Blume–Emery–Griffiths model on the honeycomb bilayer, with J₁, J₁′, K₁, h and D

The infinite honeycomb bilayer consists of the integer points (x, y, z) with z = 0 or 1 and x − y not divisible by 3, with metric R² = x² + xy + y² + z². Each site has a spin S = 0 or ±1, and H = Σ J SᵢSⱼ + Σ K Sᵢ²Sⱼ² + Σ D Sᵢ² − Σ h Sᵢ, counting each pair once, with couplings labelled by symmetry class.

class | R² | example | pairs per site
1 | 1 | (1,0,0) to (0,1,0), Δz = 0 | 3/2
1′ | 1 | (1,0,0) to (1,0,1), Δz = ±1 | 1/2

Bound the ground-state energy per site, E₀, for (J₁, J₁′, K₁, h, D) = (3, −2, −1, 5, 1), (−5, 5, 2, 2, 5) and (−10, 7, 9, 17, 12).

With spatial averages M = ⟨S⟩, Q = ⟨S²⟩, C = ⟨SᵢSⱼ⟩ and X = ⟨Sᵢ²Sⱼ²⟩, the energy per site is E = (3/2)J₁C₁ + (1/2)J₁′C₁′ + (3/2)K₁X₁ − hM + DQ. An inequality that holds in every state of a small cluster can be averaged over all the cluster's symmetry images. That makes it a linear constraint on these moments in any configuration, periodic or not. Below, a, b, c, … are the values on a cluster's sites, in order, and brackets give the classes of their pairs. Each step adds a constraint that the last optimum violates, and minimizes E again. The steps were picked from a wider search, with the final certificate known.

For (3, −2, −1, 5, 1), E = −5M + Q + (9/2)C₁ − C₁′ − (3/2)X₁. Term by term, E ≥ −12 at the moments (M, Q, C₁, C₁′, X₁) = (1, 0, −1, 1, 1).
On the site a (1,0,0), the integer N = a has ⟨N⟩ = M and ⟨N²⟩ = Q, so N(N−1) ≥ 0 gives L₁ = −M + Q ≥ 0. It was −1 at the last optimum; now linear programming gives E ≥ −11 at (1, 1, −1, 1, 1).
On (1,0,0), (0,1,0) [in class 1], (a+b)(a+b−1) ≥ 0 gives L₂ = −M + Q + C₁ ≥ 0. It was −1; now E ≥ −13/2 at (1, 1, 0, 1, 1).
On the sites of L₂, (a+b−1)(a+b−2) ≥ 0 gives L₃ = 1 − 3M + Q + C₁ ≥ 0. It was −1; now E ≥ −25/4 at (1/2, 1, −1/2, 1, 1).
On the sites of L₂, −a − b + a² + b² + ab − a²b² ≥ 0 in all 3² states, so L₄ = −2M + 2Q + C₁ − X₁ ≥ 0. It was −1/2; now E ≥ −6 at (0, 1, −1, 1, 1).
The certificate is E + 6 = 4L₂ + (1/2)L₄ + 4(1 − Q) + (1 − C₁′) + (1 − X₁), in which no term is negative. From above, a search of periodic cells suggests S = −1 where x − y ≡ 1 mod 3; otherwise S = +1 (4-site cell). Per cell SᵢSⱼ sums to −6 over 6 and 2 over 2 pairs, which matches the optimum, so E₀ = −6.
Relative to the ordering energy (a uniformly random configuration’s energy minus this one’s), 6, the gap went 100%, 83%, 8.3%, 4.2%, 0, and dropping one constraint reopens it to 11% (L₂) or 4.2% (L₄). For general couplings the multipliers are 3J₁ − h on L₂, (2h − 3J₁)/2 on L₄, h − D on (1 − Q), −J₁′/2 on (1 − C₁′) and (3J₁ − 3K₁ − 2h)/2 on (1 − X₁). Varying h alone, the proof holds for 9/2 ≤ h ≤ 6.

For (−5, 5, 2, 2, 5), E = −2M + 5Q − (15/2)C₁ + (5/2)C₁′ + 3X₁. With L₁ to L₄, E ≥ −10 at (0, 0, 1, −1, 0).
On the sites of L₂, (b−a)(b−a−1) ≥ 0 gives L₅ = Q − C₁ ≥ 0. It was −1; now E ≥ −7 at (1, 1, 1, −1, 0).
On (1,0,0), (1,0,1) [in class 1′], (a+b)(a+b−1) ≥ 0 gives L₆ = −M + Q + C₁′ ≥ 0. It was −1; now E ≥ −5 at (0, 1, 1, −1, 0).
On the sites of L₂, −ab + a²b² ≥ 0 in all 3² states, so L₇ = −C₁ + X₁ ≥ 0. It was −1; now E ≥ −2 at (0, 1, 1, −1, 1).
The certificate is E + 2 = 3L₅ + 2L₆ + 3L₇ + (3/2)(1 − C₁) + (1/2)(1 + C₁′). Take S = −1 where z ≡ 0 mod 2; otherwise S = +1 (4-site cell). Per cell SᵢSⱼ sums to 6 over 6 and −2 over 2 pairs, which matches the optimum, so E₀ = −2.
Relative to the ordering energy, 14/3 + 2 = 20/3, the gap went 120%, 75%, 45%, 0, and dropping one constraint reopens it to 45% (L₅), 30% (L₆) or 45% (L₇). For general couplings the multipliers are D − h on L₅, h on L₆, 3K₁/2 on L₇, (2h − 3J₁ − 3K₁ − 2D)/2 on (1 − C₁) and (J₁′ − 2h)/2 on (1 + C₁′). Varying h alone, the proof holds for 1/2 ≤ h ≤ 5/2.

For (−10, 7, 9, 17, 12), E = −17M + 12Q − 15C₁ + (7/2)C₁′ + (27/2)X₁. With L₁ to L₇, E ≥ −13/2 at (1, 1, 1, 0, 1).
On the sites of L₆, (a+b−1)(a+b−2) ≥ 0 gives L₈ = 1 − 3M + Q + C₁′ ≥ 0. It was −1; now E ≥ −13/4 at (1/2, 1/2, 1/2, 0, 1/2).
The certificate is E + 13/4 = 7L₁ + (3/2)L₅ + (1/4)L₆ + (27/2)L₇ + (13/4)L₈. Take S = +1 where z ≡ 0 mod 2; otherwise S = 0 (4-site cell). Per cell SᵢSⱼ sums to 3 over 6 and 0 over 2 pairs, which matches the optimum, so E₀ = −13/4.
Relative to the ordering energy, 14 + 13/4 = 69/4, the gap went 19%, 0, and dropping one constraint reopens it to 4.3% (L₅), 1.4% (L₆), 77% (L₇) or 19% (L₈). Dropping just L₁ costs nothing. As X₁ = 1/2 + L₁ − L₅ + (1/2)L₆ + L₇ − (1/2)L₈, any configuration within ε of E₀ has 1/2 − (2/3)ε ≤ X₁ ≤ 1/2 + 2ε.

The searches whose results were kept took 0.1 s.